Quantum energy of scalar vibrations on the triangular lattice with second neighbours at T = 1/2

The infinite triangular lattice with second neighbours has a site at each integer (r₁,r₂). Bonds join sites that differ by (1,0), (0,1), (1,−1), (1,1), (2,−1) or (1,−2). Each site has one displacement u, with mass 1. Bonds have energy ½κ(u − u′)², with κ = 1 on every bond. With ħ and Boltzmann's constant 1, bound W, the excess of the quantum over the classical mean energy per mode.

Bounds are rounded outwards (lower ones down, upper ones up), and the gaps between them come from the printed numbers.

W is the mean of g = T(y coth y − 1), y = √x, over the eigenvalues x = ω² of D, the matrix of force constants. As a sum of 2Tx/(x + ν²) over Matsubara frequencies ν, g(x) has derivatives of alternating sign. The largest absolute row sum of D is 24, so x ≤ 24.

Summing the squares in a row of Dᵏ gives the diagonal of D²ᵏ.
D²: 12² + 12×1² = 156; D⁴: 156² + 6×20² + 6×18² + 6×5² + 18×2² + 6×1² = 28908; D⁶: 2100² + 6×339² + 6×279² + 6×144² + 6×53² + 12×45² + 6×24² + 12×12² + 6×6² + 24×3² + 6×1² = 5737764.

For k = 0, 1, …, the moments mₖ = ⟨xᵏ⟩ begin 1, 12, 156, 2100, 28908, 404592, 5737764, 82262052. The means of (24 − x)xᵏ begin 12, 132, 1644, 21492, 289200, 3972444.

A Gauss, Radau or Lobatto rule replaces the spectrum by a few weighted nodes with the same moments up to order K, fixing none, one or both ends of x's range as nodes. The others are the roots of a polynomial that is orthogonal under the weight which vanishes at those ends. The rule integrates a Hermite interpolant of g, whose remainder has one sign, so rules with a node at 0 give lower bounds and the others upper bounds.
K = 1: Lobatto gives (1/2) g(0) + (1/2) g(24), so W ≥ 0.974.
   Gauss gives g(12), so W ≤ 1.236.
K = 2: Radau gives (1/13) g(0) + (12/13) g(13), so W ≥ 1.205.
   Radau gives (12/13) g(11) + (1/13) g(24) ≈ 1.0732 + 0.1500, so W ≤ 1.224.
K = 3: Lobatto gives (8/137) g(0) + 0.917984 g(137/11) + (3/127) g(24) ≈ 0 + 1.16363 + 0.04606, so W ≥ 1.2096.
   Gauss, from the roots of x² − 19x + 72, gives 0.2074 g((19 − √73)/2) + 0.7926 g((19 + √73)/2) ≈ 0.1384 + 1.0762, so W ≤ 1.2146.
K = 4: Radau, from the roots of 3x² − 67x + 346, gives (5/173) g(0) + 0.296624 g((67 − √337)/6) + 0.674474 g((67 + √337)/6) ≈ 0 + 0.276826 + 0.936092, so W ≥ 1.21291.
   Radau, from the roots of 4x² − 71x + 233, gives 0.1620536 g((71 − √1313)/8) + 0.831944 g((71 + √1313)/8) + (5/833) g(24) ≈ 0.093188 + 1.109000 + 0.011703, so W ≤ 1.21390.
K = 5: Lobatto, from the roots of 932x² − 19733x + 94019, gives 0.02468 g(0) + 0.24017217 g(7.2408471) + 0.7332761 g(13.93190) + 0.00187589 g(24) ≈ 0 + 0.2060378 + 1.0034238 + 0.0036575, so W ≥ 1.21311.
   Gauss, from the roots of 4x³ − 109x² + 835x − 1416, gives 0.075707 g(2.3598) + 0.3899744 g(10.23920) + 0.53432 g(14.651) ≈ 0.025943 + 0.431025 + 0.756407, so W ≤ 1.21338.
K = 6: Radau, from the roots of 590x³ − 17966x² + 165339x − 426667, gives 0.01475 g(0) + 0.0997406 g(4.32289) + 0.4425879 g(11.22545) + 0.4429176 g(14.90251) ≈ 0 + 0.057111 + 0.521964 + 0.634214, so W ≥ 1.213289.
   Radau, from the roots of 4640x³ − 121404x² + 879211x − 1349213, gives 0.066701 g(2.0891) + 0.33670895 g(9.6463155) + 0.5961389 g(14.42925) + 0.0004507 g(24) ≈ 0.0205222 + 0.3566314 + 0.8353098 + 0.0008788, so W ≤ 1.213343.

Gaps are relative to the last row's midpoint, W ≈ 1.21.
K | W ≥ | W ≤ | gap/W
6 | 1.213289 | 1.213343 | 0.0045%
7 | 1.213300 | 1.213314 | 0.0012%
8 | 1.2133087 | 1.2133119 | 0.00026%
9 | 1.21330932 | 1.21331009 | 6.4×10⁻⁵%
These rules and 20 exact moments took 0.04 s. The Wigner–Kirkwood series begins 2 − 26/15 + 20/9 − 1606/525 ≈ −0.5702, with growing terms from the second on. At K = 8, knowing only x ≤ 48 gives W ≤ 1.2133127, and having no ceiling W ≤ 1.2133139, which multiply the gap by 1.3 and 1.6.

The derivatives of √x and ln x alternate too, so the K = 9 rules put the zero-point energy per mode at 1.7019 ≤ ⟨ω⟩/2 ≤ 1.7037. For the classical free energy T⟨ln(ω/T)⟩ they give only the upper bound 0.9463, since the lower rule has a node at ω = 0.